The zero-point energy of springs on a graph of six sites and six bonds

Each site has a position x and a momentum p = −i∂/∂x. Enclose the lowest eigenvalue E₀ of
  (a) 2H = Σ pᵢ² + 4x₁² + 4x₂² + x₃² + x₄² + 4x₅² + x₆² + 3(x₁ − x₂)² + 4(x₂ − x₃)² + (x₃ − x₄)² + (x₃ − x₅)² + (x₄ − x₆)² + (x₅ − x₆)²
  (b) 2H = Σ pᵢ² + x₁² + 4x₂² + x₃² + x₄² + x₅² + x₆² + (x₁ − x₂)² + (x₂ − x₃)² + 3(x₃ − x₄)² + 3(x₃ − x₅)² + (x₄ − x₆)² + (x₅ − x₆)²

Bounds are rounded outwards (lower ones down, upper ones up), and the rounded matrix W has its diagonal lowered where the proof needs it. Percentages come from the rounded numbers as printed.

(a) The potential is xᵀKx/2, with K = [[7, −3, 0, 0, 0, 0], [−3, 11, −4, 0, 0, 0], [0, −4, 7, −1, −1, 0], [0, 0, −1, 3, 0, −1], [0, 0, −1, 0, 6, −1], [0, 0, 0, −1, −1, 3]]. Dropping the springs gives E₀ ≥ 9/2 = 4.5, and a product of Gaussians gives E₀ ≤ ½Σ√Kᵢᵢ = √3 + √6/2 + √7 + √11/2 ≤ 7.2609. The exact answer is ½ tr √K, so let W be a rounded, symmetric √K. With A = ∇ + Wx and R = K − W², 2H = A†·A + ΣWᵢᵢ + xᵀRx. If R is diagonally dominant then R ⪰ 0, and ½ tr W is a lower bound. The energy of the state exp(−xᵀWx/2) exceeds that by ¼ tr(RW⁻¹), which is at most (tr R)/(4w) if W ⪰ w > 0.

Keeping only the diagonal and the bonds, take W = [[2.4, −0.5, 0, 0, 0, 0], [−0.5, 3, −0.7, 0, 0, 0], [0, −0.7, 2.3, −0.2, −0.2, 0], [0, 0, −0.2, 1.5, 0, −0.3], [0, 0, −0.2, 0, 2.3, −0.2], [0, 0, 0, −0.3, −0.2, 1.5]].
Then R = [[0.99, −0.3, −0.35, 0, 0, 0], [−0.3, 1.26, −0.29, −0.14, −0.14, 0], [−0.35, −0.29, 1.14, −0.24, −0.08, −0.1], [0, −0.14, −0.24, 0.62, −0.1, −0.1], [0, −0.14, −0.08, −0.1, 0.63, −0.24], [0, 0, −0.1, −0.1, −0.24, 0.62]], whose diagonal dominates by 0.34, 0.39, 0.08, 0.04, 0.07, 0.18. So E₀ ≥ 6.5. Gershgorin's discs give w = 1, and E₀ ≤ 6.5 + 5.26/(4·1) = 7.815, which does not improve on the earlier upper bound.

Take W = [[2.54, −0.52, −0.08, 0, 0, 0], [−0.52, 3.14, −0.7, −0.04, −0.02, 0], [−0.08, −0.7, 2.46, −0.24, −0.2, −0.04], [0, −0.04, −0.24, 1.62, −0.04, −0.3], [0, −0.02, −0.2, −0.04, 2.38, −0.24], [0, 0, −0.04, −0.3, −0.24, 1.62]].
Then R = [[0.2716, −0.1024, 0.036, −0.04, −0.0264, −0.0032], [−0.1024, 0.378, −0.1352, 0.0216, −0.0312, −0.0448], [0.036, −0.1352, 0.3528, −0.0688, −0.0652, 0.0432], [−0.04, 0.0216, −0.0688, 0.2248, 0.0392, −0.0472], [−0.0264, −0.0312, −0.0652, 0.0392, 0.236, −0.06], [−0.0032, −0.0448, 0.0432, −0.0472, −0.06, 0.2264]], whose diagonal dominates by 0.0636, 0.0428, 0.0044, 0.008, 0.014, 0.028. So E₀ ≥ 6.88. Gershgorin's discs give w = 1, and E₀ ≤ 6.88 + 1.6896/(4·1) = 7.3024, which does not improve on the earlier upper bound.

Hence 6.88 ≤ E₀ ≤ 7.2609, a gap of 14% of the upper bound on what the springs add (7.2609 − 4.5 = 2.7609). Numerically (uncertified) E₀ ≈ 7.0587, so the upper bound has 53% of the slack.

(b) Now K = [[2, −1, 0, 0, 0, 0], [−1, 6, −1, 0, 0, 0], [0, −1, 8, −3, −3, 0], [0, 0, −3, 5, 0, −1], [0, 0, −3, 0, 5, −1], [0, 0, 0, −1, −1, 3]]. Without springs, E₀ ≥ 7/2 = 3.5, and a product of Gaussians gives E₀ ≤ ½Σ√Kᵢᵢ = 3√2/2 + √3/2 + √5 + √6/2 ≤ 6.4482.

Keeping only the diagonal and the bonds, take W = [[1.3, −0.3, 0, 0, 0, 0], [−0.3, 2.3, −0.2, 0, 0, 0], [0, −0.2, 2.5, −0.7, −0.7, 0], [0, 0, −0.7, 1.8, 0, −0.3], [0, 0, −0.7, 0, 1.8, −0.3], [0, 0, 0, −0.3, −0.3, 1.5]].
Then R = [[0.22, 0.08, −0.06, 0, 0, 0], [0.08, 0.58, −0.04, −0.14, −0.14, 0], [−0.06, −0.04, 0.73, 0.01, 0.01, −0.42], [0, −0.14, 0.01, 1.18, −0.58, −0.01], [0, −0.14, 0.01, −0.58, 1.18, −0.01], [0, 0, −0.42, −0.01, −0.01, 0.57]], whose diagonal dominates by 0.08, 0.18, 0.19, 0.44, 0.44, 0.13. So E₀ ≥ 5.6. Gershgorin's discs give w = 0.8, and E₀ ≤ 5.6 + 4.46/(4·0.8) = 1119/160 ≤ 6.9938, which does not improve on the earlier upper bound.

Take W = [[1.34, −0.26, −0.02, 0, 0, 0], [−0.26, 2.38, −0.2, −0.04, −0.04, 0], [−0.02, −0.2, 2.62, −0.66, −0.66, −0.08], [0, −0.04, −0.66, 2.08, −0.12, −0.28], [0, −0.04, −0.66, −0.12, 2.08, −0.28], [0, 0, −0.08, −0.28, −0.28, 1.62]].
Then R = [[0.1364, −0.0368, 0.0272, −0.0236, −0.0236, −0.0016], [−0.0368, 0.2248, −0.058, 0.0416, 0.0416, −0.0384], [0.0272, −0.058, 0.2176, −0.0076, −0.0076, −0.0304], [−0.0236, 0.0416, −0.0076, 0.1436, −0.0164, −0.0504], [−0.0236, 0.0416, −0.0076, −0.0164, 0.1436, −0.0504], [−0.0016, −0.0384, −0.0304, −0.0504, −0.0504, 0.2124]], whose diagonal dominates by 0.0236, 0.0084, 0.0868, 0.004, 0.004, 0.0412. So E₀ ≥ 6.06. Gershgorin's discs give w = 0.98, and E₀ ≤ 6.06 + 1.0784/(4·0.98) ≤ 6.3352.

Hence 6.06 ≤ E₀ ≤ 6.3352, a gap of 9.7% of the upper bound on what the springs add (6.3352 − 3.5 = 2.8352). Numerically E₀ ≈ 6.1978, so the lower bound has 50% of the slack.